Making a bootstrap see the offset charge of a loop of three Josephson junctions

Superconducting islands 1 and 2 and the ground, 0, are joined by the junctions 1–0 (two pairs at a time), 1–2 and 2–0. A junction of the default area, 1, has capacitance C and Josephson energy 2, in units of e²/2C. H = 4(n − g)ᵀc⁻¹(n − g) + V, where c is the capacitance matrix in units of C, nⱼ = −i ∂/∂φⱼ counts Cooper pairs, with no cut-off, the offset charges are g = (0.5, 0), and
  V = −2 cos φ₂ − 2 cos 2φ₁ − 2 cos(φ₁ − φ₂).
Bound the ground energy E₀.

Bounds, including those on ε and the shift, are rounded outwards (lower ones down, upper ones up). Gaps and percentages come from the printed numbers.

Here c = [2, −1; −1, 2], so the charging energy at g = 0 is (8n₁² + 8n₁n₂ + 8n₂²)/3. With the offsets it is (8n₁² + 8n₁n₂ + 8n₂² − 8n₁ − 4n₂ + 2)/3. With uⱼ = exp(iφⱼ), n − g has the same commutators as n, so squares alone can't prove more than the ground energy at g = 0. But charges are integers, which makes each of these products P nonnegative:
  n₁(n₁ − 1), n₂(n₂ − 1), (n₁ + n₂)(n₁ + n₂ − 1), (n₁ − n₂)(n₁ − n₂ − 1)

The bound that ignores the offset is min ε, where ε is the local energy of any exp F at g = 0. Take
  F = 0.43 cos φ₂ + 0.17 cos 2φ₁ + 0.43 cos(φ₁ − φ₂)
  ∂₁F = −0.34 sin 2φ₁ − 0.43 sin(φ₁ − φ₂)
  ∂₂F = −0.43 sin φ₂ + 0.43 sin(φ₁ − φ₂)
  ε = (−4854 − 1849 cos φ₁ − 6400 cos φ₂ − 1400 cos 2φ₁ − 1462 cos(φ₁ + φ₂) − 6400 cos(φ₁ − φ₂) + 1849 cos 2φ₂ + 1462 cos(2φ₁ + φ₂) − 1462 cos(2φ₁ − φ₂) + 1849 cos(φ₁ − 2φ₂) + 1156 cos 4φ₁ + 1462 cos(3φ₁ − φ₂) + 1849 cos(2φ₁ − 2φ₂))/7500
A sum of squares proves ε ≥ −2.34, so E₀ ≥ −2.34. With more harmonics,
  F = 0.27 cos φ₁ + 0.55 cos φ₂ + 0.12 cos 2φ₁ + 0.55 cos(φ₁ − φ₂) − 0.02 cos 2φ₂ − 0.01 cos(φ₁ − 2φ₂) − 0.02 cos(2φ₁ − 2φ₂)
  ε = (−7390 + 1055 cos φ₁ − 4880 cos φ₂ − 4687 cos 2φ₁ + 385 cos(φ₁ + φ₂) − 4880 cos(φ₁ − φ₂) + 1521 cos 2φ₂ + 1296 cos 3φ₁ + 1320 cos(2φ₁ + φ₂) + 385 cos(2φ₁ − φ₂) − 108 cos(φ₁ + 2φ₂) + 2641 cos(φ₁ − 2φ₂) − 440 cos 3φ₂ + 576 cos 4φ₁ + 1320 cos(3φ₁ − φ₂) − 96 cos(2φ₁ + 2φ₂) + 1521 cos(2φ₁ − 2φ₂) − 385 cos(φ₁ − 3φ₂) + 16 cos 4φ₂ − 108 cos(3φ₁ − 2φ₂) − 385 cos(2φ₁ − 3φ₂) + 12 cos(φ₁ − 4φ₂) − 96 cos(4φ₁ − 2φ₂) − 440 cos(3φ₁ − 3φ₂) + 19 cos(2φ₁ − 4φ₂) + 12 cos(3φ₁ − 4φ₂) + 16 cos(4φ₁ − 4φ₂))/7500
Now ε ≥ −1.97, so E₀ ≥ −1.97. On the charge states (0, 0), (0, 1), (1, −1), (1, 0), (2, −1),
  H = [2/3, −1, −1, 0, 0; −1, 2, 0, −1, 0; −1, 0, 2, −1, 0; 0, −1, −1, 2/3, −1; 0, 0, 0, −1, 14/3],
and the vector (0.88, 0.66, 0.66, 1, 0.18) gives E₀ ≤ −0.83.

Level L imposes ⟨O†O⟩ ≥ 0 on products of up to L of V's exponentials, or up to L − 1 and one charge, and ⟨O†PO⟩ ≥ 0 on products of up to L − 1. The duals are checked exactly. The gap is the distance to the best upper bound, relative to the shift E₀(g) − E₀(0) ≈ 0.103.

L | free moments | lower bound without P | with P | gap | seconds
1 | 23 | −2.42 | −2.42 | 9.0 | 0.04
2 | 138 | −1.6170 | −1.5730 | 0.83 | 1

A trial state with all |nⱼ| ≤ 15 gives E₀ ≤ −1.488. At g = 0, the last bound without P and a similar trial state put E₀(0) in [−1.6170, −1.591], so the shift lies in [0.018, 0.129]. At level 2 the heaviest term with P is about 0.52 O†PO, with P = n₁(n₁ − 1) and O ≈ 1 − 0.1u₁² − 0.2u₁u₂⁻¹ − 0.2u₁⁻¹u₂ − 0.1u₁⁻², rounded to tenths and without any smaller terms.

kept at level 2 (selected cases) | lower bound | part of the full gain
no P | −1.6170 | 0%
only ⟨P⟩ ≥ 0 | −1.6170 | 0%
only single islands' P | −1.5848 | 73.2%
only P = n₁(n₁ − 1) | −1.5848 | 73.2%
only P = n₂(n₂ − 1) | −1.6170 | 0%
only P = (n₁ + n₂)(n₁ + n₂ − 1) | −1.5848 | 73.2%
everything | −1.5730 | 100%

The last optimum without P has ⟨n⟩ = g, and its least ⟨P⟩ is ⟨n₁(n₁ − 1)⟩ = 0.086, so ⟨P⟩ ≥ 0 by itself doesn't exclude it.

As the first offset varies:

g₁ | E₀, from level 2 and a trial state
0 | [−1.617, −1.591]
0.1 | [−1.617, −1.582]
0.2 | [−1.605, −1.558]
0.3 | [−1.585, −1.527]
0.4 | [−1.573, −1.499]